A one-dimensional cluster A₄B with contact forces

The real line holds four bosons A of mass 1 and one particle B of mass 2. H = Σpᵢ²/2mᵢ + Σgᵢⱼδ(xᵢ − xⱼ) over ten pairs (ħ = 1), where g(AA) = −2 and g(AB) = −1. Is A₄B stable, and where is the bottom E of its spectrum?

Decimal bounds, including those on the margin of stability, are rounded outwards (lower ones down, upper ones up). Percentages come from the printed bounds.

A pair of reduced mass μ has the cusp exp(−κ|x|), with κ = −μg: κ(AA) = 2 × 1/2 = 1 and κ(AB) = 1 × 2/3 = 2/3. So A₂ is bound at −½ × 1 × 2 = −1 and AB is bound at −½ × 2/3 × 1 = −1/3.

Hall–Post: the internal kinetic energy is the sum of the pairs' relative ones with weights (mᵢ + mⱼ)/6, and each weight divides that pair's energy. That gives E ≥ −6 × 1/(1/3) − 4 × (1/3)/(1/2) = −62/3 ≥ −20.6667.

Barta: E is at least the least Hψ/ψ of any positive ψ. The product ψ of the ten cusps cancels every δ, and decays in each gap at the rate a = Σκ of the pairs spanning it. With vᵢ = −∂ᵢ ln ψ/mᵢ, the three orderings up to reflection have
ordering | a | v | Hψ/ψ = −Σ½mv² | probability
AAAAB | 11/3, 16/3, 5, 8/3 | −11/3, −5/3, 1/3, 7/3, 4/3 | −121/18 − 25/18 − 1/18 − 49/18 − 16/9 = −38/3 | 44/91
AAABA | 11/3, 16/3, 5, 11/3 | −11/3, −5/3, 1/3, 2/3, 11/3 | −121/18 − 25/18 − 1/18 − 4/9 − 121/18 = −46/3 | 32/91
AABAA | 11/3, 16/3, 16/3, 11/3 | −11/3, −5/3, 0, 5/3, 11/3 | −121/18 − 25/18 − 25/18 − 121/18 = −146/9 | 15/91
The least value, in AABAA, proves E ≥ −146/9 ≥ −16.2223. The probabilities go as 1/Πa, halved for AABAA with no separate mirror image, and averaging gives E ≤ −298/21 ≤ −14.1904.

The v need not be a gradient. Squaring ∂ᵢ + mᵢvᵢ proves E ≥ −max Σ½mv² whenever the separation speeds of two neighbours, before and after their exchange, add up to at least −2g: 4 for AA and 2 for AB. The optimum rounds to this, with v reversed and negated in mirror images.
ordering | v | Σ½mv²
AAAAB | −3.85, −1.85, 0.15, 2.15, 1.7 | 14.335
AAABA | −3.67, −1.67, 0.33, 0.85, 3.3 | 14.35085
AABAA | −3.48, −1.48, 0, 1.48, 3.48 | 14.3008
In AAABA, for instance, AA has 2 × 2 = 4, AB has 0.52 + 1.48 = 2 with AABAA and BA has 2.45 − 0.45 = 2 with AAAAB. Hence E ≥ −14.35085.

For an upper bound, let the rate in a gap depend freely on the two groups that it separates: a = 3.6 for A–A₃B, 3.2 for B–A₄, 5.4 for A₂–A₂B and 5.2 for AB–A₃.
ordering | probability | v | Σ½mv² | contacts Σga
AAAAB | 0.4316 | −3.6, −1.8, 0.2, 2, 1.6 | 12.68 | −7.2 − 10.8 − 10.4 − 3.2 = −31.6
AAABA | 0.3837 | −3.6, −1.8, 0.2, 0.8, 3.6 | 15.24 | −7.2 − 10.8 − 5.2 − 3.6 = −26.8
AABAA | 0.1847 | −3.6, −1.8, 0, 1.8, 3.6 | 16.20 | −7.2 − 5.4 − 5.4 − 7.2 = −25.2
The unrounded entries give E ≤ −14.2638, and sums of 3, 8 and 24 such functions, with identical particles told apart and then symmetrized, give −14.2873, −14.2949 and −14.3000 (7.5 s).

Against E ≤ −14.3000, relative gaps are 45% for Hall–Post, 13% for Barta and 0.24% for the unrounded v, whose bound is −14.3345 (8 ms). Uncertified, the optimum's multipliers (and the trial state) give probability 0.392 (0.414) to AAAAB, 0.404 (0.392) to AAABA and 0.204 (0.194) to AABAA, while ⟨δ⟩ is 1.83 (1.82) for AA and 1.68 (1.68) for AB.

The same bound on the fragments gives thresholds of −10 for B + A₄, at least −6.5009 for A + A₃B, −13/3 for AB + A₃ and at least −3.1672 for A₂ + A₂B. So A₄B is stable, by at least 4.3000 and at most 4.3345, against B + A₄.